Choosing N-representability conditions beyond P, Q and G: 6 electrons in 6 orbitals of the cyanomethyl anion with its C2–C3 bond stretched to 2.95 Å

The cyanomethyl anion (C₂H₂N⁻, SMILES N#C[CH2-], with its heavy atoms numbered from the left), with its C2–C3 bond stretched from 1.35 to 2.95 Å. Bond lengths in Å: C3–H4, C3–H5 1.09. We keep 6 electrons in 6 delocalized RHF/cc-pVDZ orbitals, named by their main parts, and freeze the other 16. Filled in the mean field: 1 = σ(C3–H4) + σ(C3–H5) + sp(C3), 2 = σ(C3–H4) − σ(C3–H5), 3 = sp(C3). Empty: 4 = p(C3), 5 = σ*(C3–H4) + σ*(C3–H5), 6 = σ*(C3–H4) − σ*(C3–H5).

H = Σ h_pq E_pq + ½ Σ (pq|rs)(E_pq E_rs − δ_qr E_ps), where E_pq = a_p†a_q + b_p†b_q, and a and b annihilate up and down electrons. Our bounds are for this finite model, defined by these rounded integrals, with h_pq = h_qp, (pq|rs) = (qp|rs) = (rs|pq) and all others zero. Repulsion integrals under 10 were replaced by their mean field. All energies are in millihartree.
h11 = −3103, h22 = −2737, h33 = −2509, h44 = −2577, h55 = −2032, h66 = −2056, h13 = −6, h15 = −370, h26 = −345, h35 = 117, h45 = −33
(11|11) = 570, (11|22) = 532, (11|33) = 479, (11|44) = 521, (11|55) = 533, (11|66) = 525, (22|22) = 531, (22|33) = 445, (22|44) = 469, (22|55) = 504, (22|66) = 521, (33|33) = 564, (33|44) = 511, (33|55) = 430, (33|66) = 490, (44|44) = 599, (44|55) = 471, (44|66) = 501, (55|55) = 540, (55|66) = 503, (66|66) = 556
(12|12) = 151, (13|13) = 72, (14|14) = 81, (15|15) = 94, (16|16) = 52, (23|23) = 27, (24|24) = 21, (25|25) = 72, (26|26) = 112, (34|34) = 42, (35|35) = 27, (36|36) = 55, (45|45) = 37, (46|46) = 21, (56|56) = 99
(11|13) = −31, (11|15) = 89, (11|26) = 54, (11|35) = −28, (22|13) = −21, (22|15) = 39, (22|26) = 33, (33|13) = 62, (33|15) = 72, (33|26) = 102, (33|35) = −39, (33|45) = 16, (44|13) = 33, (44|14) = −31, (44|15) = 111, (44|26) = 110, (44|34) = −10, (44|35) = −37, (55|13) = −48, (55|14) = 11, (55|15) = 68, (55|26) = 15, (55|35) = −19, (66|15) = 51, (66|26) = 67, (66|35) = −12
(12|23) = −17, (12|25) = −59, (12|36) = 68, (12|46) = −19, (12|56) = 106, (13|26) = 52, (13|45) = 13, (14|26) = −15, (14|34) = 32, (14|35) = 13, (14|45) = 44, (15|26) = 70, (15|35) = −39, (15|45) = 12, (16|23) = 28, (16|25) = 43, (16|56) = −24, (23|25) = 20, (23|56) = −26, (24|46) = 15, (25|36) = −33, (25|46) = 10, (25|56) = −63, (26|35) = −34, (26|45) = 11, (34|45) = 11, (36|46) = −11, (36|56) = 46, (46|56) = −13

How cheaply can we bound the energy E of the lowest singlet to within 0.5? The variational 2-RDM (two-electron reduced density matrix) lower bound, or bootstrap, is a semidefinite program. Its unknowns are the one- and two-body moments (expectation values), and it minimizes ⟨H⟩ under conditions that the true state meets. The moments that it finds, the minimizer, need not be those of any state. They can be taken real, and averaged over spin rotations and the changes of orbitals' signs that leave H unchanged. We start with the sum rules ⟨N⟩ = 6, ⟨E_pq N⟩ = 6⟨E_pq⟩ and ⟨S²⟩ = 0, and with ⟨O†O⟩ ≥ 0 for every O that removes two electrons (the P condition), adds two (Q) or moves one (G). At each step we try further conditions, going on to larger ones, up to a limit, if none gains much. We shortlist them by their results, and from that list keep the cheapest that meets the target, or else the cheapest that gains at least nine tenths as much as the best.

For orbital 1, say, α1 = a1†a1, β1 = b1†b1, α1′ = 1 − α1, n1 = E11, m1 = 2 − n1, S1 is its spin, and z1, s1 and d1 project on zero, single and double occupation. A configuration lists the number of electrons in each orbital. The upper bound comes from a trial state, here the lowest singlet eigenvector, at −9758.99. Its main configurations, with their weights rounded down, are 222000 92.8%, 220200 4.0%, 112011 0.44%, 202002 0.40%, 121200 0.39%, 221100 0.36%. Numbers are computed in floating point unless they are called proved. Proved bounds are rounded outwards. Unproved energies and gains can be off by 1 in their last digit, as we round them so that they add up. Working uses the printed numbers, an expectation value given without working uses the unrounded moments, and a 0 may be a small number rounded.

Step 1. P, Q and G give −9769.70, which leaves a gap of 10.71. We show a few of the moments, rounded, in units of 10⁻⁴. We mostly pick ones that differ a lot from the trial state's, or that a test below depends on.
moment | meaning | trial state | minimizer
d6 | orbital 6 doubly occupied | 63 | 114
m3 | holes in sp(C3) | 985 | 1257
n4 | electrons in p(C3) | 1006 | 1277
z1 | orbital 1 empty | 53 | 118
m3n6 | holes in sp(C3) times electrons in orbital 6 | 104 | 393
S1·S6 | spin correlation of orbital 1 and orbital 6 | 8 | 19
E41² | a pair from orbital 1 to p(C3) | −1025 | −1600
Against the trial state, the minimizer changes the terms of H that move no electrons by +12.8. Among the others, it saves most on moving a pair from orbital 1 to p(C3) (−4.7), then two electrons from orbitals 1 and 2 to orbitals 5 and 6 (−4.5), then a pair from sp(C3) to orbital 6 (−3.6).
With K = n4 + n5 + n6 electrons excited, ⟨K(K − 1)⟩/⟨K⟩ would be 1 for double excitations alone. It is 1.03 in the trial state and 1.78 in the minimizer, whose excitations come in larger bunches.

Erdahl's T1 condition is ⟨O†O + OO†⟩ ≥ 0 for any sum O of products of three annihilators. The three-body terms cancel. T2 is like T1, but for products of a creator followed by two annihilators. The negative eigenvalues of the whole T1 matrix, over spin orbitals, add up to −2478 in those units, with most weight on products of the orbitals 145 (10%), 236 (8%), 134 (6%) and 125 (5%). Those of T2 add up to −12255, led by 3†15 (3%), 5†36 (3%), 4†26 (3%) and 4†15 (3%).

To find the numbered tests, we scan thousands of simple inequalities at the minimizer, and pick a few that it breaks, favouring short ones with a large estimated gain. For contrast, we sometimes add one that it meets.

(1) The spin of orbital 1 can couple to orbital 6 only while that holds one electron, and S1·S6 is −¾ in a singlet and ¼ in a triplet. So S1·S6 ≤ ¼ s6.
⟨¼ s6 − S1·S6⟩ = ¼(43) − 19 = −8.25, which is impossible. The trial state gives 11.4.

(2) An odd number of electrons in orbitals 2, 3 and 6 leaves a net spin. With Y = m2 + m3 − n6 − 1 and T = 2 S1 + S2 + S3 − S6, Y + 2Tz is odd, so its square is at least 1, and averaging over rotations gives 3Y² + 4T² ≥ 3.
⟨Y²⟩ = ⟨1 − m2 − m3 + 3 n6 + 2 z2 + 2 z3 + 2 d6 + 2 m2m3 − 2 m2n6 − 2 m3n6⟩ = 10000 − 268 − 1257 + 3(270) + 2(106) + 2(544) + 2(114) + 2(277) − 2(457) − 2(393) = 9667
⟨T²⟩ = ⟨3 s1 + ¾ s2 + ¾ s3 + ¾ s6 + 4 S1·S2 + 4 S1·S3 − 4 S1·S6 + 2 S2·S3 − 2 S2·S6 − 2 S3·S6⟩ = 3(56) + ¾(57) + ¾(169) + ¾(43) + 4(−20) + 4(−27) − 4(19) + 2(−24) − 2(−15) − 2(4) ≈ 80
⟨3Y² + 4T² − 3⟩ = 3(9667) + 4(80) − 30000 = −679, which is impossible. The trial state gives 520. Mixing in 679/1199 ≈ 57% of the trial state would repair it, so alone it can close at most that much of the gap.

Braces limit O to some orbitals. Three sets in braces give the orbitals for each of O's three factors. We can ask that a few orbitals have a positive reduced density matrix, with only the electron numbers and spins that the other orbitals can complete. Its higher moments are new unknowns, shared with any other condition on those orbitals.
A condition's cost is its number of Lagrange multipliers: one for an equation or inequality, and r(r + 1)/2 for each spin block with r rows, which makes 2034 for P, Q and G. Its least eigenvalue is that of its matrix at the current minimizer, in the moments' units, with a row for each distinct product of operators. Its gain is the rise in the bound when we add it and solve again. A density matrix has a row for each allowed state. Higher moments are chosen to make the least eigenvalue as large as possible, even where kept conditions share them.
To search for good orbitals for a type of condition, we estimate the gains of many choices, solve with up to three of the most promising, and list the best. Other candidates may just take the orbitals of a numbered test. In all we solve with 13 conditions, and list 6.
condition | cost | least eigenvalue | gain
(2) alone | 1 | – | 0.17
density matrix of {1,6} | 15 | −4.4 | 0.07
T2 on {1,3,4}†{1}{4,5} | 99 | −33 | 0.63
density matrix of {1,3,5} | 105 | −6.5 | 1.64
T1 on {3,5}{1,3,5}{1,4,5} | 146 | −62 | 1.81
T1 on {1,3,4,5} | 220 | −67 | 2.24
We keep T1 on {1,3,4,5}, and the gap falls to 8.47.

Step 2.
moment | meaning | trial state | minimizer
d6 | orbital 6 doubly occupied | 63 | 110
m3 | holes in sp(C3) | 985 | 1217
n4 | electrons in p(C3) | 1006 | 1249
S1·S6 | spin correlation of orbital 1 and orbital 6 | 8 | 28
E63² | a pair from sp(C3) to orbital 6 | −735 | −1357
⟨K(K − 1)⟩/⟨K⟩ is 1.59, against 1.03 in the trial state.

The negative eigenvalues of T1 add up to −1647, led by 125 (11%), 346 (8%), 136 (7%) and 146 (7%). Those of T2 add up to −6696, led by 4†16 (3%), 5†36 (3%), 6†45 (3%) and 3†25 (3%).

(3) The spin of orbital 6 can couple to orbital 1 only while that holds one electron. So S1·S6 ≤ ¼ s1.
⟨¼ s1 − S1·S6⟩ = ¼(75) − 28 = −9.25, which is impossible. The trial state gives 19.7.

(4) W = S5·S6 − 2 S1·S6 vanishes unless orbital 6 has an unpaired electron. If only orbital 5 has one too, W ≥ −¾, and if only 1 has, W ≥ −½. If both have, W is −¼ in the quartet and ¼ ± ½√7 in the doublets. So, rounding down, W ≥ −(9/8) s6.
⟨(9/8) s6 + S5·S6 − 2 S1·S6⟩ = (9/8)(38) + (−24) − 2(28) ≈ −37, which is impossible. The trial state gives 18.2.

(5) Let T = S2 + S3 + S6, the spin of orbitals 2, 3 and 6, and X = s3 − s2 − s6. If just 3 is singly occupied, X = 1 and a spin is left over, so T² ≥ ¾. Otherwise X ≤ 0. So T² ≥ ¾X.
⟨T² − ¾X⟩ = ⟨(3/2) s2 + (3/2) s6 + 2 S2·S3 + 2 S2·S6 + 2 S3·S6⟩ = (3/2)(65) + (3/2)(38) + 2(−29) + 2(−17) + 2(−11) = 40.5, so it holds. The trial state gives 167.

We solve with 15 conditions, and list 7.
condition | cost | least eigenvalue | gain
(3) for every choice of orbitals | 30 | – | 0.26
density matrix of {1,5,6} | 105 | −2.3 | 0.48
(4) for every choice of orbitals | 120 | – | 0.29
T1 on {3,5}{1,3,5}{1,4,5} | 146 | 0 | 0.00
T1 on {1,3,4,6} | 220 | −40 | 0.74
T2 on {5,6}†{1,5}{2,3,6} | 378 | −32 | 0.86
T1 on {1,5}{1,2,6}{3,5,6} | 396 | −34 | 1.73
The last addition has cut the gain of T1 on {3,5}{1,3,5}{1,4,5} from 1.81 to 0.00. We keep T1 on {1,5}{1,2,6}{3,5,6}, and the gap falls to 6.74.

Step 3.
moment | meaning | trial state | minimizer
d6 | orbital 6 doubly occupied | 63 | 111
m2m3 | holes in orbital 2 times holes in sp(C3) | 49 | 333
m2n4 | holes in orbital 2 times electrons in p(C3) | 27 | 299
S1·S6 | spin correlation of orbital 1 and orbital 6 | 8 | 19
E63² | a pair from sp(C3) to orbital 6 | −735 | −1298
⟨K(K − 1)⟩/⟨K⟩ is 1.71, against 1.03 in the trial state.

The negative eigenvalues of T1 add up to −1012, led by 246 (7%), 145 (7%), 236 (7%) and 135 (7%). Those of T2 add up to −5100, led by 3†26 (4%), 6†26 (3%), 4†26 (3%) and 6†35 (3%).

(6) W = S5·S6 − S1·S6 vanishes unless orbital 6 has an unpaired electron. If only orbital 5 has one too, W ≥ −¾, and if only 1 has, W ≥ −¼. If both have, W is 0 in the quartet and ±½√3 in the doublets. So, rounding down, W ≥ −⅞ s6.
⟨⅞ s6 + S5·S6 − S1·S6⟩ = ⅞(26) + (−28) − 19 = −24.25, which is impossible. The trial state gives 6.8.

The Brillouin conditions are ⟨[H, E_pq]⟩ = 0, which holds in any eigenstate.
We solve with 25 conditions, and list 11.
condition | cost | least eigenvalue | gain
Brillouin conditions | 15 | – | 0.04
density matrix of {1,5,6} | 105 | −1.6 | 0.50
(6) for every choice of orbitals | 120 | – | 0.30
T1 on {2,3,5,6} | 220 | −26 | 0.27
T1 on {5,6}{1,2,5}{2,3,5} | 345 | −26 | 0.69
T2 on {5,6}†{1,5}{2,3,6} | 378 | −22 | 0.48
T2 on {4,5,6}†{1,2}{5,6} | 378 | −23 | 0.69
T2 on {1,5,6}†{5,6}{1,2,3} | 837 | −23 | 0.85
density matrix of {1,4,5,6} | 860 | −1.2 | 1.96
T1 on {1,2,3,5,6} | 875 | −37 | 1.23
T1 on {2,4}{1,3,4,5,6}{1,3,4,5,6} | 1171 | −42 | 1.82
We keep the density matrix of {1,4,5,6}, and the gap falls to 4.78.

Step 4.
moment | meaning | trial state | minimizer
m2m3 | holes in orbital 2 times holes in sp(C3) | 49 | 262
m2n4 | holes in orbital 2 times electrons in p(C3) | 27 | 213
m2n6 | holes in orbital 2 times electrons in orbital 6 | 253 | 374
E62² | a pair from orbital 2 to orbital 6 | −1305 | −1512
E12E65 | electrons from orbital 2 to orbital 1 and from orbital 5 to orbital 6 | −174 | −196
Against the trial state, the minimizer changes the terms of H that move no electrons by +6.1. Among the others, it saves most on moving a pair from orbital 2 to orbital 6 (−2.3), then a pair from sp(C3) to orbital 6 (−1.5), then two electrons from orbital 1 and sp(C3) to orbital 5 (−1.2).
⟨K(K − 1)⟩/⟨K⟩ is 1.49, against 1.03 in the trial state.

The negative eigenvalues of T1 add up to −869, led by 256 (7%), 134 (6%), 246 (6%) and 126 (6%). Those of T2 add up to −3606, led by 3†26 (5%), 6†26 (3%), 1†26 (3%) and 2†34 (3%).

(7) An orbital that is empty or doubly occupied acts as a spin ½ (Anderson's pseudospin), which adding a pair flips. W = ¼[(n1 − 1)(n2 − 1) + (E12² + E21²)] is a product of the pseudospins of orbitals 1 and 2. It is ¼ or −¾ if neither is singly occupied, and otherwise 0. So W ≤ ¼(1 − s1).
⟨¼(1 − s1) − W⟩ = ⟨¼ m2 + ½ z1 − ¼ m1m2 − ½ E21²⟩ = ¼(242) + ½(66) − ¼(121) − ½(104) = 11.25, so it holds. The trial state gives 26.7.

(8) This tests the amplitude for moving a pair from p(C3) to orbital 6 with the T1 operators u = a2a6b6, v = a2a5b5 and w = a2a4b4, writing (u,v) for ⟨u†v + vu†⟩.
(u,u) = ⟨α2α6β6 + α2′α6′β6′⟩ = ⟨½ m2 + d6 − ½ m2n6⟩ = ½(242) + 97 − ½(374) = 31
(v,v) = ⟨α2α5β5 + α2′α5′β5′⟩ = ⟨½ m2 + d5 − ½ m2n5⟩ = ½(242) + 79 − ½(213) = 93.5
(w,w) = ⟨α2α4β4 + α2′α4′β4′⟩ = ⟨½ m2 + d4 − ½ m2n4⟩ = ½(242) + 556 − ½(213) = 570.5
(u,v) = ⟨a6†b6†b5a5⟩ = ⟨½ E65²⟩ = ½(84) = 42
(u,w) = ⟨a6†b6†b4a4⟩ = ⟨½ E64²⟩ = ½(271) = 135.5
(v,w) = ⟨a5†b5†b4a4⟩ = ⟨½ E54²⟩ = ½(79) = 39.5
For O = 5u − 2v − w, (O,O) = 25(31) + 4(93.5) + 570.5 − 20(42) − 10(135.5) + 4(39.5) = −317.5, which is impossible. The trial state gives 236. So alone it can close at most 317.5/553.5 ≈ 57% of the gap.

T2′ extends T2 by letting each of its two squares add its own single annihilators, on any of the same orbitals, to O.
(9) This tests the amplitude for moving two electrons from orbitals 2 and 5 to orbitals 1 and 6 with the T2′ operators u = E56a5, v = E12a5, w = m2a6 and x = E32a5.
(u,u) = ⟨n5 − d5 − 2 S5·S6⟩ = 221 − 79 − 2(−35) = 212
(v,v) = ⟨m2 − ½ m1m2 + ½ m1n5 − ½ m2n5 − 2 S1·S2⟩ = 242 − ½(121) + ½(233) − ½(213) − 2(−30) = 251.5
(w,w) = ⟨m2 + 2 z2⟩ = 242 + 2(88) = 418
(x,x) = ⟨m2 − ½ m2m3 − ½ m2n5 + ½ m3n5 − 2 S2·S3⟩ = 242 − ½(262) − ½(213) + ½(254) − 2(−22) = 175.5
(u,v) = ⟨E12E65⟩ = −196
(u,w) = ⟨−½ m2n5⟩ = −½(213) = −106.5
(u,x) = ⟨E32E65⟩ = 104
(v,w) = ⟨½ E12E65⟩ = ½(−196) = −98
(v,x) = ⟨−½ E31n5 + E32E21⟩ = −½(83) + (−45) = −86.5
(w,x) = ⟨½ E32E65⟩ = ½(104) = 52
For O = 6u + 5v + 3w − 2x, (O,O) = 36(212) + 25(251.5) + 9(418) + 4(175.5) + 60(−196) + 36(−106.5) − 24(104) + 30(−98) − 20(−86.5) − 12(52) = −1540.5, which is impossible. The trial state gives 999.

Three-positivity is ⟨O†O⟩ ≥ 0 for every O with terms of degree one and three, with the three-body moments as new unknowns.
We solve with 17 conditions, and list 8.
condition | cost | least eigenvalue | gain
(8) alone | 1 | – | 0.10
(9) with any coefficients | 10 | −22 | 0.16
density matrix of {1,2} | 15 | 3.3 | 0.00
T1 on {2,4,5,6} | 220 | −14 | 0.12
density matrix of {2,3,5,6} | 860 | −1.5 | 1.10
T2 on {5,6}†{3,5,6}{1,2,3,5,6} | 1074 | −17 | 0.32
three-positivity on {2,4,6} | 1094 | −5.8 | 0.07
T1 on {4,5,6}{1,2,3,6}{1,2,3,6} | 1110 | −24 | 1.33
We keep T1 on {4,5,6}{1,2,3,6}{1,2,3,6}, and the gap falls to 3.45.

Step 5.
moment | meaning | trial state | minimizer
m3 | holes in sp(C3) | 985 | 1157
n4 | electrons in p(C3) | 1006 | 1177
m2n4 | holes in orbital 2 times electrons in p(C3) | 27 | 220
E62² | a pair from orbital 2 to orbital 6 | −1305 | −1479
E51E53 | electrons from orbital 1 to orbital 5 and from sp(C3) to orbital 5 | 545 | 702
⟨K(K − 1)⟩/⟨K⟩ is 1.43, against 1.03 in the trial state.

The negative eigenvalues of T1 add up to −271, led by 344 (6%), 135 (6%), 266 (6%) and 226 (6%). Those of T2 add up to −1586, led by 6†26 (3%), 3†25 (3%), 6†25 (3%) and 5†36 (2%).

Doublet or quartet limits O to that spin.
We solve with 23 conditions, and list 10.
condition | cost | least eigenvalue | gain
density matrix of {3,4,5} | 105 | −1.0 | 0.04
T1 on {1,3,4,6} | 220 | −2.8 | 0.01
T2 on {2,3,6}†{5,6}{1,2,3} | 837 | −4.8 | 0.08
density matrix of {2,3,5,6} | 860 | −0.85 | 0.49
T1 on {4,5}{3,5,6}{1,2,3,4,6} | 925 | −11 | 0.19
three-positivity on {1,3,4} | 1094 | −3.2 | 0.02
all of T1 | 2695 | −24 | 1.22
quartet T2 on {1,3,4,5,6}†{1,2,3,5,6}{2,3,4,5,6} | 2850 | −18 | 1.17
T2′ on {1,3,4,5} | 2928 | −26 | 0.29
T2 on {1,2,3,5,6}†{1,5,6}{2,5,6} | 2950 | −11 | 0.16
We keep all of T1, and the gap falls to 2.23.

Step 6.
moment | meaning | trial state | minimizer
m3 | holes in sp(C3) | 985 | 1105
m2m3 | holes in orbital 2 times holes in sp(C3) | 49 | 177
m2n4 | holes in orbital 2 times electrons in p(C3) | 27 | 174
E62² | a pair from orbital 2 to orbital 6 | −1305 | −1431
E51E53 | electrons from orbital 1 to orbital 5 and from sp(C3) to orbital 5 | 545 | 654
⟨K(K − 1)⟩/⟨K⟩ is 1.32, against 1.03 in the trial state.

The negative eigenvalues of T2 add up to −480, led by 6†26 (5%), 6†25 (5%), 1†16 (4%) and 1†25 (4%).

We solve with 9 conditions, and list 6.
condition | cost | least eigenvalue | gain
Brillouin conditions | 15 | – | 0.00
density matrix of {1,3,4,5} | 860 | −0.42 | 0.52
quartet T2 on {1,3,4,5,6}†{1,2,3,5,6}{2,3,4,5,6} | 2850 | −9.8 | 0.50
T2 on {1,2,3,5,6}†{1,5,6}{2,5,6} | 2950 | −6.9 | 0.09
T2′ on {1,2,3,5,6}†{1,2,6}{1,2,3,5} | 7140 | −17 | 0.48
T2′ on {1,2,3,4,5,6}†{1,2,3,5,6}{1,2,3,5,6} | 15033 | −26 | 1.47
We keep T2′ on {1,2,3,4,5,6}†{1,2,3,5,6}{1,2,3,5,6}, and the gap falls to 0.76.

We stop here, as the conditions have grown too costly.

These six additions cost 20314, and fall short of the target. Leaving out each addition in turn would lose 0.00, 0.00, 0.02, 0.00, 0.20 and 1.47. For comparison, P, Q and G would leave 2.84 with all of T1 at a cost of 2695, or 0.08 with all of T2′ at a cost of 30201.

For the conditions that we kept, the Lagrange multipliers write H as a constant plus terms with nonnegative expectation values (a sum-of-squares certificate, too long to print). Rounding them and the trial state, checking in exact arithmetic and rounding the result outwards proves −9759.75 ≤ E ≤ −9758.98.
Evaluating the certificate in the trial state shows where the remaining gap is, rounded so as to add up: 0.03 in P, 0.07 in Q, 0.09 in G, 0.03 in the density matrix of {1,4,5,6}, 0.18 in all of T1 and 0.36 in T2′ on {1,2,3,4,5,6}†{1,2,3,5,6}{1,2,3,5,6}. The other conditions have under 0.01 each.